Levels of a sum of two powers in two dimensions, bounded by its classical partition function

In the continuum in two dimensions, H = −∇² + V(r) (ħ = 1, mass ½), with V(r) = r³ + 15√r. Bound the lowest level E for |m| = 0, 1, 2, 4, 6, 8 and 10, from integrals of the Boltzmann factor e^(−tV). Errors, in brackets, are relative to the kinetic energy.

Bounds are rounded outwards (lower ones down, upper ones up). Errors come from the printed numbers, unless stated otherwise.

Dividing out r^|m| makes each of these levels a ground state in D = 2 + 2|m| dimensions. There the classical partition function is Z = cJ/t^(D/2), with J = ∫r^(D−1) e^(−tV) dr and c = 2^(1−D)/Γ(D/2). Golden–Thompson gives e^(−tE) ≤ Z for every t (Symanzik's bound). One can instead bound the kinetic energy by the density's entropy (log-Sobolev), and then use Gibbs' variational principle. That raises the bound to E ≥ (D ln(e/2) − ln Z)/t, which is exact for an oscillator. For comparison, Hardy's inequality gives E ≥ min[V + 0.25(D − 2)²/r²]. From above, ψ = e^(−tV/2) has the energy ⟨V⟩ + 0.25t²⟨V′²⟩, where V′ = 7.5/√r + 3r². Integrals are enclosed in interval arithmetic, and errors are measured from the middle of a validated node count's interval.

For m = 0, D = 2, c = 1/2 and 13.534 < E < 13.535, with a kinetic energy near 2.98.
- Symanzik, at t = 0.39: J ≈ 0.008678 and ln Z ≈ −4.499, so E ≥ 11.53 (67%).
- Log-Sobolev, at t = 0.33: J ≈ 0.01545, so tE is at least about 0.614 + 3.755, and E ≥ 13.23 (10%). Numerically, Gibbs' step causes 84% of the unrounded error.
- The trial state, at t = 0.23: ⟨V⟩ ≈ 12.795 and ⟨V′²⟩ ≈ 218.70, so E ≤ 15.69 (72%).

The log-Sobolev bound in the other sectors:
|m| | c | t | J | ln Z | lower
1 | 1/8 | 0.41 | 0.001746 | −6.647 | 19.20 (2.6%)
2 | 1/64 | 0.45 | 0.00074159 | −8.9701 | 24.024 (0.72%)
4 | 1/12288 | 0.476 | 0.00111443 | −12.50410 | 32.7156 (0.061%)
6 | 1/5898240 | 0.478 | 0.00726259 | −15.34817 | 41.0964 (0.021%)
8 | 1/5284823040 | 0.473 | 0.107382 | −17.88153 | 49.4817 (0.039%)
10 | 1/7610145177600 | 0.467 | 2.6323 | −20.3170 | 57.960 (0.058%)

The other two lower bounds, the trial state's upper bound, and the true level with its uncertified kinetic energy:
|m| | Hardy | Symanzik | trial state | E between | ⟨T⟩
1 | 14.58 (99%) | 16.53 (58%) | 20.02 (15%) | 19.324 and 19.325 | 4.78
2 | 19.89 (63%) | 20.41 (55%) | 24.34 (4.1%) | 24.0716 and 24.0717 | 6.61
4 | 28.6 (39%) | 27.1 (54%) | 32.764 (0.40%) | 32.72202 and 32.72203 | 10.5
6 | 36.9 (29%) | 33.3 (53%) | 41.115 (0.11%) | 41.09954 and 41.09955 | 14.7
8 | 45.1 (23%) | 39.5 (53%) | 49.512 (0.12%) | 49.48903 and 49.48904 | 19.0
10 | 53.5 (19%) | 45.6 (52%) | 58.013 (0.17%) | 57.9737 and 57.9738 | 23.6

Hardy beats Symanzik for |m| = 4, 6, 8 and 10, but never beats log-Sobolev here.